At which order in the interaction does each density-matrix bound fail? HPCl⁻, (10e, 7o)

The model geometry is Cs, with these bond lengths in Å: P–Cl 2.21; P–H 1.45. Angle: H–P–Cl 93°. H is the Coulomb Hamiltonian of 10 electrons in the 7 active orbitals of a ¹A′ CASSCF/cc-pVDZ solution, with 12 inner orbitals (9 a′, 3 a″) kept full. The orbitals listed are the canonical Hartree–Fock orbitals of this H. This finite model is defined by its integrals in double precision, and its lower bounds say nothing about the continuum.

Orbitals (Cs labels; main atomic weights):
1 (a′): σ(P–Cl, P–H); P 3s 61%, H 1s 18%
2 (a′): σ(P–Cl, P–H); Cl 3p 52%, P 3p 27%
3 (a′): on Cl; Cl 3p 79%, P 3p 12%
4 (a′): in-plane π*(P–Cl); P 3p 40%, Cl 3p 28%, P 3s 16%
5 (a″): P 3pπ
6 (a′): σ*(P–Cl); P 3p 71%, Cl 3p 19%
7 (a′): σ*(P–H); H 1s 44%, P 3p 43%

The determinant Φ with occupations |2222200⟩ lies at −800.8266 hartree. E is H's lowest singlet eigenvalue, in millihartree (mEh) from there, and −E will be called the correlation energy. Now let F be Φ's Fock operator and H(λ) = F + λ(H − F), with integrals again in double precision. E(λ) is its lowest singlet eigenvalue minus ⟨Φ|H(λ)|Φ⟩. How do the lower bounds on E(λ)/λ² depend on λ?

Energy bounds are rounded outwards (lower ones down, upper ones up). The gaps and percentages that follow come from the printed numbers, and are rounded up where marked ≤.

⟨H⟩ is linear in the one- and two-electron density matrices (the moments), so its minimum under conditions that every state obeys is a lower bound, here certified in interval arithmetic. The minimizing moments are called the optimum. With annihilators a, occupations n = a†a and their total N, ⟨B†B⟩ ≥ 0 for any linear combination B of monomials aa (D), a†a† (Q) or a†a (G). For aaa (T1) or a†aa (T2), the three-electron terms cancel in ⟨B†B + BB†⟩ ≥ 0. The moments are spin-invariant, and obey the sum rules ⟨X(N − 10)⟩ = ⟨XS_z⟩ = 0 for X = 1 or a†a.

The orbital energies are −547, −293, −266, −168, −54, 413, 647 mEh. As λ → 0, E/λ² tends to the MP2 energy. In it, moving electrons i,j → a,b gives −c(x² + y² − xy)/Δ, with the repulsion integrals x = (i,a|j,b) and y = (i,b|j,a), the rise Δ in orbital energies, and c = 1, 2 or 4 orderings of the indices. The largest terms are:
2,4 → 7,7: (2,7|4,7) = −48, so −2×48²/1755 = −2.6
4,4 → 7,7: (4,7|4,7) = 61, so −61²/1630 = −2.3
2,2 → 6,6: (2,6|2,6) = 56, so −56²/1412 = −2.2
1,1 → 7,7: (1,7|1,7) = 63, so −63²/2388 = −1.7
4,4 → 6,6: (4,6|4,6) = 42, so −42²/1162 = −1.5
1,1 → 6,6: (1,6|1,6) = 53, so −53²/1920 = −1.5
2,2 → 7,7: (2,7|2,7) = 50, so −50²/1880 = −1.3
From unrounded integrals, all terms add up to −21.02 (uncertified).

Bounds on E/λ², from above by the numerically exact full-CI state Ψ, with each gap as a share of that correlation energy. Pauli caps each spin orbital at one electron, and – was not solved. At λ = 2, the lowest state is no longer one that resembles Φ.
λ | weight of Φ | upper | D+Pauli | DQ | DG | DQG | DQG+T1 | DQG+T1+T2
1/32 | 0.99999 | −21.229 | −88863 (418492%) | −37.11 (75%) | −25.51 (20%) | −21.809 (2.7%) | −21.615 (1.8%) | –
1/16 | 0.99995 | −21.444 | −44850 (209049%) | −37.36 (74%) | −25.87 (21%) | −22.030 (2.7%) | −21.833 (1.8%) | –
1/8 | 0.9998 | −21.8899 | −22893 (104482%) | −37.89 (73%) | −26.62 (22%) | −22.488 (2.7%) | −22.283 (1.8%) | −21.8900 (≤ 0.00046%)
1/4 | 0.9990 | −22.8438 | −11958 (52247%) | −39.02 (71%) | −28.31 (24%) | −23.475 (2.8%) | −23.253 (1.8%) | −22.8440 (≤ 0.00088%)
1/2 | 0.9953 | −25.0523 | −6598 (26237%) | −41.64 (66%) | −32.63 (30%) | −25.793 (3.0%) | −25.529 (1.9%) | −25.0530 (0.0028%)
1 | 0.970 | −31.2363 | −3818 (12123%) | −49.12 (57%) | −48.63 (56%) | −32.557 (4.2%) | −32.122 (2.8%) | −31.2469 (0.034%)
2 | 0.000 | −89.444 | −2214 (2375%) | −172.0 (92%) | −161.4 (80%) | −100.66 (13%) | −97.53 (9.0%) | −90.701 (1.4%)
−1/2 | 0.9975 | −18.1766 | −11955 (65671%) | −34.24 (88%) | −21.82 (20%) | −18.738 (3.1%) | −18.587 (2.3%) | −18.1770 (0.0022%)
−1 | 0.992 | −16.0659 | −6409 (39792%) | −33.61 (109%) | −20.07 (25%) | −16.709 (4.0%) | −16.575 (3.2%) | −16.0676 (0.011%)
seconds at λ = 1 | – | – | 0.07 | 0.08 | 0.1 | 0.2 | 0.3 | 2.0

If a gap in E goes as λᵖ, then doubling λ multiplies the gap in E/λ² by 2ᵖ⁻².
conditions | λ | p
D+Pauli | 1/32 to 1/16 | 2 + log₂(44828.556/88841.771) = 1.0
DQ | 1/32 to 1/16 | 2 + log₂(15.916/15.881) = 2.0
DG | 1/32 to 1/16 | 2 + log₂(4.426/4.281) = 2.0
DQG | 1/32 to 1/16 | 2 + log₂(0.586/0.580) = 2.0
DQG+T1 | 1/32 to 1/16 | 2 + log₂(0.389/0.386) = 2.0
To judge by these couplings: D+Pauli fails already at first order; DQ, DG, DQG and DQG+T1 get the second-order (MP2) term wrong; DQG+T1+T2 is too tight to measure.

An eigenvalue is the least value of a condition's mean square over B with coefficients of norm 1. These are uncertified, like the moments below (– if above −10⁻⁵).
λ | 1/8 | 1/4 | 1/2 | 1 | 2 | −1/2 | −1
G at the DQ optimum | −0.00082 | −0.0035 | −0.016 | −0.084 | −0.81 | −0.0090 | −0.031
T1 at the DQG optimum | – | −0.00004 | −0.00021 | −0.0015 | −0.090 | −0.00010 | −0.00039
T2 at the DQG optimum | −0.00002 | −0.00008 | −0.00046 | −0.0033 | −0.14 | −0.00021 | −0.00090

At λ = 1/4, the DQ optimum violates G, for example on orbital 7 [σ*(P–H)]. For B = a†₇↑a₇↓, B†B = (1−n₇↑)n₇↓ = n₇↓ − n₇↑n₇↓ has the rounded mean 0.0000 in Ψ, but −0.0004 in that optimum.

At λ = 1/4, the DQG optimum violates T2, for example on orbitals 4 [in-plane π*(P–Cl)] and 5 [P 3pπ]. For B = a†₅↓a₅↑a₄↑ (braces are anticommutators), {B†, B} = n₄↑n₅↑(1−n₅↓) + (1−n₄↑)(1−n₅↑)n₅↓ = n₅↓ + n₄↑n₅↑ − n₄↑n₅↓ − n₅↑n₅↓ has the rounded mean 0.000000 in Ψ, but −0.000003 in that optimum.

At λ = 2, the DQ optimum violates G, for example on orbital 5 [P 3pπ]. For B = a†₅↑a₅↓, B†B = (1−n₅↑)n₅↓ = n₅↓ − n₅↑n₅↓ has the mean 0.500 in Ψ, but −0.049 in that optimum.

At λ = 2, the DQG optimum violates T1, for example on orbitals 1 [σ(P–Cl, P–H)], 3 [on Cl], 4 [in-plane π*(P–Cl)], 5 [P 3pπ] and 7 [σ*(P–H)]. Take B₁ = a₅↓a₅↑a₄↑, B₂ = a₇↑a₄↑a₃↓, B₃ = a₇↑a₄↓a₄↑ and B₄ = a₇↑a₄↑a₁↓.
rounded mean of | Ψ | DQG
{B₁†, B₁} = n₄↑n₅↑n₅↓ + (1−n₄↑)(1−n₅↑)(1−n₅↓) = 1 − n₄↑ − n₅↑ − n₅↓ + n₄↑n₅↑ + n₄↑n₅↓ + n₅↑n₅↓ | 0.0000 | 0.1081
{B₂†, B₂} = n₃↓n₄↑n₇↑ + (1−n₃↓)(1−n₄↑)(1−n₇↑) | 0.0897 | 0.0874
{B₃†, B₃} = n₄↑n₄↓n₇↑ + (1−n₄↑)(1−n₄↓)(1−n₇↑) | 0.0485 | 0.0776
{B₄†, B₄} = n₁↓n₄↑n₇↑ + (1−n₁↓)(1−n₄↑)(1−n₇↑) | 0.0865 | 0.0648
{B₁†, B₂} = −[n₄↑ + (1−n₄↑)]a†₅↑a†₅↓a₇↑a₃↓ = −a†₅↑a†₅↓a₇↑a₃↓ | 0.0000 | 0.0281
{B₁†, B₃} = [n₄↑ + (1−n₄↑)]a†₅↑a†₅↓a₇↑a₄↓ = a†₅↑a†₅↓a₇↑a₄↓ | 0.0000 | −0.0769
{B₁†, B₄} = −[n₄↑ + (1−n₄↑)]a†₅↑a†₅↓a₇↑a₁↓ = −a†₅↑a†₅↓a₇↑a₁↓ | 0.0000 | 0.0370
{B₂†, B₃} = −[n₄↑n₇↑ − (1−n₄↑)(1−n₇↑)]a†₃↓a₄↓ = (1 − n₄↑ − n₇↑)a†₃↓a₄↓ | 0.0128 | 0.0141
{B₂†, B₄} = [n₄↑n₇↑ − (1−n₄↑)(1−n₇↑)]a†₃↓a₁↓ = −(1 − n₄↑ − n₇↑)a†₃↓a₁↓ | 0.0053 | −0.0056
{B₃†, B₄} = −[n₄↑n₇↑ − (1−n₄↑)(1−n₇↑)]a†₄↓a₁↓ = (1 − n₄↑ − n₇↑)a†₄↓a₁↓ | −0.0181 | 0.0030
For B = 2B₁ − B₂ + 2B₃ − B₄, the last column gives ⟨B†B + BB†⟩ = 4×0.1081 + 0.0874 + 4×0.0776 + 0.0648 − 4×0.0281 − 8×0.0769 − 4×0.0370 − 4×0.0141 − 2×0.0056 − 4×0.0030 = −0.0602, against 0.4020 in Ψ.

At λ = −1, the DG optimum violates Q, for example on orbitals 3 [on Cl] and 5 [P 3pπ]. For B = a†₃↑a†₅↓, B†B = (1−n₃↑)(1−n₅↓) = 1 − n₃↑ − n₅↓ + n₃↑n₅↓ has the rounded mean 0.0000 in Ψ, but −0.0010 in that optimum.

The DQ gap is 1.0 times the DG gap with repulsion (λ = 1), and 4.4 times it with attraction (λ = −1).